Is there a gap in a qubit chain with the moves 001 ↔ 100 and 011 ↔ 110?

Each site of an infinite chain has the states |0⟩, |1⟩, and H = Σhᵢ, where hᵢ acts on 3 consecutive sites as P₁ + P₂ + P₃, with orthogonal projectors on
P₁: |001⟩ − |100⟩
P₂: |011⟩ − |110⟩
P₃: the span of |010⟩, |101⟩, |111⟩
Bound Δ, the infimum of the positive spectrum over all finite defects and domain walls between zero-energy states.

All bounds are rounded outwards (lower ones down, upper ones up). The percentage width comes from the printed bounds, as does the percentage after “at least”, which is rounded down.

The moves conserve the count N(1). Up to period 3, the repeating pattern on which no term acts is 0.

Upper bounds. H maps a finite defect in such patterns only to other shapes and positions of it, and any positive level among these is at least Δ (z is the Bloch phase per step, tried at ±1). A search of hundreds of defects for low levels gave these examples:
- …000 1 000… only hops, in steps of 2. On it 2H = 4 − z − z⁻¹. At z = 1 this is 1.
- …000 11 000… reaches more than 1000 shapes. Keeping 3, 10, 40, 200, 1000 of them, always adding the narrowest neighbour (widths up to 6, 20, 80, 400, 2000), and minimizing ⟨H²⟩/⟨H⟩, which ignores zero modes, gives Δ ≤ 0.682, 0.667, 0.667, 0.667, 0.667, the last at z = 1.

On 4 sites, h₁+h₂ splits the strings on which it acts into connected classes:
0001 0100 (and 1 more with this spectrum): [[1,−1], [−1,3]]/2, characteristic polynomial 2x² − 4x + 1, eigenvalues (2 − √2)/2, (2 + √2)/2
0011 0110 1001 1100: [[2,−1,−1,0], [−1,2,0,−1], [−1,0,2,−1], [0,−1,−1,2]]/2, eigenvalues 0, 1 (×2), 2
0101 (and 2 more with this spectrum): 2
0111 1101 (and 1 more with this spectrum): [[3,−1], [−1,3]]/2, eigenvalues 1, 2

On 5 sites, h₁+h₂+h₃ has these classes:
00001 00100 10000: [[1,−1,0], [−1,4,−1], [0,−1,1]]/2, characteristic polynomial (2x − 1)(2x² − 5x + 1), eigenvalues (5 − √17)/4, 1/2, (5 + √17)/4
00010 01000: [[3,−1], [−1,3]]/2, eigenvalues 1, 2
00011 00110 01001 01100 10010 11000: [[2,−1,−1,0,0,0], [−1,3,0,−1,−1,0], [−1,0,4,−1,0,0], [0,−1,−1,3,0,−1], [0,−1,0,0,4,−1], [0,0,0,−1,−1,2]]/2, characteristic polynomial (2x − 3)²(2x² − 5x + 1)(2x² − 7x + 4), eigenvalues (5 − √17)/4, (7 − √17)/4, 3/2 (×2), (5 + √17)/4, …
00101 10001 10100: [[5,−1,0], [−1,2,−1], [0,−1,5]]/2, characteristic polynomial (2x − 5)(2x² − 7x + 4), eigenvalues (7 − √17)/4, 5/2, (7 + √17)/4
00111 01101 10011 10110 11001 11100: [[4,−1,−1,0,0,0], [−1,4,0,0,−1,0], [−1,0,3,−1,−1,0], [0,0,−1,4,0,−1], [0,−1,−1,0,3,−1], [0,0,0,−1,−1,4]]/2, eigenvalues 1/2, 3/2 (×2), 2, 5/2, …
01010 (and 2 more with this spectrum): 3
01011 01110 11010 (and 1 more with this spectrum): [[5,−1,0], [−1,4,−1], [0,−1,5]]/2, eigenvalues 3/2, 5/2, 3
10111 11101: [[5,−1], [−1,5]]/2, eigenvalues 2, 3

A short certificate, checked exactly, is M = 0.35{h₁,h₂} + 0.32{h₂,h₃} + 0.33{h₃,h₄} + 0.5{h₁,h₃} + 0.5{h₂,h₄} + {h₁,h₄} + ΣᵢΣ_P aᵢ(P) Pᵢ ≥ 0, where h = ΣP:
projector | a₁, a₂, a₃, a₄ | 1 − Σa
P₁ | 0.2, 0.2, 0.21, 0.19 | 0.2
P₂ | 0, 0.4, 0.4, 0 | 0.2
P₃ | −0.15, 0.55, 0.55, −0.15 | 0.2
The anticommutators have total weight 1 at each distance up to 3, as in H², and farther terms commute and have products ≥ 0. So the translates of M add up to at most H² − 0.2H, and Δ ≥ 0.2.

Lower bounds. Let εₘ be the least nonzero level of m consecutive terms with open ends. Terms more than 2 apart commute, so their products are ≥ 0, and ‖h‖ ≤ 1. Squaring the block and adding its translates, as Knabe did, then gives Δ ≥ (mεₘ − 2²)/(m − 2), which no length below makes positive. More flexibly, a semidefinite program makes Σᵢⱼhᵢhⱼ/(m − |i − j|) − γΣhᵢ/m + Y⊗1 − 1⊗Y ≥ 0 on the block, where Y acts on the excited states of m − 1 terms, within each class of strings that they connect. Over all translates Y cancels and only distant products are missing, so H² ≥ γH and Δ ≥ γ.
m | largest matrix | εₘ ≥ | in the class of | unknowns in Y | γ | seconds
3 | 6 | 0.2192 | 00001 | 21 | fails (≈ −0.56) | 0.02
4 | 9 | 0.2643 | 000011 | 75 | 0.416 | 0.05
5 | 18 | 0.2928 | 0000001 | 231 | 0.536 | 0.09
6 | 36 | 0.3327 | 00000001 | 763 | 0.628 | 0.2
7 | 60 | 0.3192 | 000000001 | 2577 | 0.651 | 3
8 | 100 | 0.3332 | 0000000001 | – | not run | 0.05
9 | 200 | 0.3285 | 00000000001 | – | not run | 0.1

What mattered at m = 6. Each version of that inequality is limited by a worst block state (uncertified), whose products at distance 0, 1, … add up to about the best γ, in units of its energy. With Y = 0 it has 30, 15, 5, 5, 15, 30% of its energy on successive terms (averaged over degenerate states), whereas Y forces equal shares.
version | % of its energy in the leading parts of h | products by distance | γ
Y = 0 | P₁: 67, P₃: 33 | 1.000, −0.520, −0.348, ≈0, ≈0, ≈0 | 0.132
no products beyond distance 2 | P₃: 59, P₁: 41 | 1.000, −0.490, −0.696 | none
full | P₁: 60, P₃: 40 | 1.000, −0.198, −0.743, 0.408, 0.129, 0.033 | 0.628

So 0.651 ≤ Δ ≤ 0.667, a width of 2.4% of the upper bound. The level ε₉ ≤ 0.3286, with 29, 16, 2, 3, ≈0, 3, 2, 16, 29% of its energy on successive terms, lies at least 49% below Δ: the ends put it inside the bulk gap.